The order of levels in a Coulomb-plus-quartic potential in three dimensions

(a) A particle in three dimensions has H = −∇² + V with V = 2r⁴ − 1/r (ħ²/2m = 1). Let E(n, ℓ) be the level with n radial nodes and angular momentum ℓ ≥ 0. Place E(1, 0) among the nodeless levels E(0, ℓ).
(b) Place E(1, 1) among the nodeless levels E(0, ℓ). The rest is as in (a).

Bounds are rounded outwards (lower ones down, upper ones up). Percentages come from the rounded numbers as printed.

(a) Sector ℓ = 0. Here ∇²ψ = ψ″ + 2ψ′/r, with weight r². Let ξ = P exp(−∫W dr) have one node. States that vanish at ξ's node form a subspace of codimension one, on which Barta's argument works on each side, so E(1, 0) ≥ inf U with U = Hξ/ξ = V + div W − W² + (2WP′ − ∇²P)/P and div W = W′ + 2W/r. W is chosen to cancel the pole, and primes mean d/dr. Take P = r − 3/4 and W = 13r²/12 + 139r/144. Then
  2WP′ − ∇²P = 13r²/6 + 139r/72 − 2/r = (13r/6 + 32/9 + 8/(3r))(r − 3/4)
  V + div W − W² = 119r⁴/144 − 1807r³/864 − 19321r²/20736 + 13r/3 + 139/48 − 1/r
  U = 119r⁴/144 − 1807r³/864 − 19321r²/20736 + 13r/2 + 929/144 + 5/(3r)
  r(U − 37/3) = 119r⁵/144 − 1807r⁴/864 − 19321r³/20736 + 13r²/2 − 847r/144 + 5/3 = (r − 3/2)²[(r − 2/3)²(119r/144 + 9149/6144) + (1/2048)(r − 10)² + 13/432] + 7r²/2304 + 29r/9216 ≥ 0
so E(1, 0) ≥ 37/3 > 12.33.

Take φ = r² e^(−5r) and the orthogonal χ = (r − 7/10)φ. Matrix elements are taken as (g, Hh) = ∫(g′h′ + Vgh). Averaging over the normalized φ², ⟨rⁿ⁺¹⟩/⟨rⁿ⟩ = (n + 7)/10, so ⟨1/r²⟩ = 10/3, ⟨1/r⟩ = 5/3, ⟨r⟩ = 7/10, ⟨r²⟩ = 14/25, ⟨r⁴⟩ = 63/125, ⟨r⁵⟩ = 693/1250 and ⟨r⁶⟩ = 2079/3125. Then
  (φ, Hφ) = ⟨2r⁴ + 25 − 21/r + 4/r²⟩ = 126/125 + 25 − 35 + 40/3 = 1628/375
  (φ, Hχ) = ⟨2r⁵ − 7r⁴/5 + 25r − 87/2 + 207/(10r) − 14/(5r²)⟩ = 693/625 − 441/625 + 35/2 − 87/2 + 69/2 − 28/3 = −1613/3750
  (χ, Hχ) = ⟨2r⁶ − 14r⁵/5 + 49r⁴/50 + 25r² − 66r + 1153/20 − 1869/(100r) + 49/(25r²)⟩ = 4158/3125 − 4851/3125 + 3087/6250 + 14 − 231/5 + 1153/20 − 623/20 + 98/15 = 10364/9375
  ‖χ‖² = ⟨r² − 7r/5 + 49/100⟩ = 14/25 − 49/50 + 49/100 = 7/100
The Ritz values solve (E − 1628/375)(E − 41456/2625) = 2601769/984375, so E(0, 0) ≤ 26426/2625 − √((1002/175)² + 2601769/984375) < 4.12 and E(1, 0) ≤ 26426/2625 + √((1002/175)² + 2601769/984375) < 16.02.

Sector ℓ = 1, where ψ = rf(r) times a harmonic and the weight is r⁴. The state f = e^(−a²r²/2) has ⟨rⁿ⁺²⟩/⟨rⁿ⟩ = (n + 5)/(2a²) and ⟨r⟩ = 8/(3√π·a), and kinetic energy 5a²/2. So ⟨H⟩ = 5a²/2 + 35/(2a⁴) − 4a/(3√π), which has a minimum near a = 1.58, and a = 8/5 gives E(0, 1) ≤ 32/5 + 21875/8192 − 32/(15√π) < 7.87.

Sector ℓ = 3, where ψ = r³f(r) times a harmonic and the weight is r⁸. Here H ≥ inf U with U = V + div W − W² and div W = W′ + 8W/r. For W = 11r²/8 + 5/4,
  div W = 55r/4 + 10/r and W² = 121r⁴/64 + 55r²/16 + 25/16
  U = 7r⁴/64 − 55r²/16 + 55r/4 − 25/16 + 9/r
  r(U − 141/8) = 7r⁵/64 − 55r³/16 + 55r²/4 − 307r/16 + 9 = (r − 1)²[(r − 5/2)²(7r/64 + 49/64) + 9r/256 + 11/40] + (2883/1280)(r − 41/31)² ≥ 0
so E(0, 3) ≥ 141/8 > 17.62.

So E(0, 1) < E(1, 0) < E(0, 3), with 12.33 ≤ E(1, 0) ≤ 16.02, a width of 37% of its numerical height above E(0, 0). These bounds don't place E(0, 2). Numerically (uncertified), E(1, 0) ≈ 13.041, E(0, 0) ≈ 3.131, E(0, 1) ≈ 7.810, E(0, 2) ≈ 12.704 and E(0, 3) ≈ 17.953.

(b) Sector ℓ = 1. Writing ψ = rYf(r), with Y a spherical harmonic, makes f a radial function in 5 dimensions, with ∇²f = f″ + 4f′/r and weight r⁴. The isotonic potential V₀ = 64r²/9 − 224/(5625r²) has levels eₙ = (8/3)(4n + 373/75). Since
  r²(V − V₀ + 22/3) = 2r⁶ − 64r⁴/9 + 22r²/3 − r + 224/5625 = (r − 4/3)²[(r − 1/12)²(2r² + 783r/625 + 2016/625) + 83647r³/19200 + 10381r²/36000] + 27481r⁵/480000 + 503r⁴/6000 ≥ 0
min–max gives E(1, 1) ≥ 5384/225 − 22/3 = 3734/225.

Take φ = r³ e^(−6r) and the orthogonal χ = (r − 11/12)φ. Averaging over the normalized φ², ⟨rⁿ⁺¹⟩/⟨rⁿ⟩ = (n + 11)/12, so ⟨1/r²⟩ = 8/5, ⟨1/r⟩ = 6/5, ⟨r⟩ = 11/12, ⟨r²⟩ = 11/12, ⟨r⁴⟩ = 1001/864, ⟨r⁵⟩ = 5005/3456 and ⟨r⁶⟩ = 5005/2592. Then
  (φ, Hφ) = ⟨2r⁴ + 36 − 37/r + 9/r²⟩ = 1001/432 + 36 − 222/5 + 72/5 = 3593/432
  (φ, Hχ) = ⟨2r⁵ − 11r⁴/6 + 36r − 76 + 551/(12r) − 33/(4r²)⟩ = 5005/1728 − 11011/5184 + 33 − 76 + 551/10 − 66/5 = −2123/6480
  (χ, Hχ) = ⟨2r⁶ − 11r⁵/3 + 121r⁴/72 + 36r² − 115r + 1501/12 − 7645/(144r) + 121/(16r²)⟩ = 5005/1296 − 55055/10368 + 121121/62208 + 33 − 1265/12 + 1501/12 − 1529/24 + 121/10 = 484339/311040
  ‖χ‖² = ⟨r² − 11r/6 + 121/144⟩ = 11/12 − 121/72 + 121/144 = 11/144
The Ritz values solve (E − 3593/432)(E − 484339/23760) = 409739/291600, so E(0, 1) ≤ 113659/7920 − √((71681/11880)² + 409739/291600) < 8.21 and E(1, 1) ≤ 113659/7920 + √((71681/11880)² + 409739/291600) < 20.50.

Sector ℓ = 2, where ψ = r²f(r) times a harmonic and the weight is r⁶. The state f = e^(−a²r²/2) has ⟨rⁿ⁺²⟩/⟨rⁿ⟩ = (n + 7)/(2a²) and ⟨r⟩ = 16/(5√π·a), and kinetic energy 7a²/2. So ⟨H⟩ = 7a²/2 + 63/(2a⁴) − 16a/(15√π), which has a minimum near a = 1.63, and a = 5/3 gives E(0, 2) ≤ 175/18 + 5103/1250 − 16/(9√π) < 12.81.

Sector ℓ = 4, where ψ = r⁴f(r) times a harmonic and the weight is r¹⁰. Here H ≥ inf U with U = V + div W − W² and div W = W′ + 10W/r. For W = 11r²/8 + 11/8,
  div W = 33r/2 + 55/(4r) and W² = 121r⁴/64 + 121r²/32 + 121/64
  U = 7r⁴/64 − 121r²/32 + 33r/2 − 121/64 + 51/(4r)
  r(U − 93/4) = 7r⁵/64 − 121r³/32 + 33r²/2 − 1609r/64 + 51/4 = (r − 4/3)²[(r − 3)²(7r/64 + 67/96) + r²/4 + r/192 + 149/864] + (r − 9/8)² + 23r/5184 + 173/15552 ≥ 0
so E(0, 4) ≥ 93/4 = 23.25.

So E(0, 2) < E(1, 1) < E(0, 4), with 16.59 ≤ E(1, 1) ≤ 20.50, a width of 35% of its numerical height above E(0, 1). These bounds don't place E(0, 3). Numerically (uncertified), E(1, 1) ≈ 19.025, E(0, 1) ≈ 7.810, E(0, 2) ≈ 12.704, E(0, 3) ≈ 17.953 and E(0, 4) ≈ 23.540.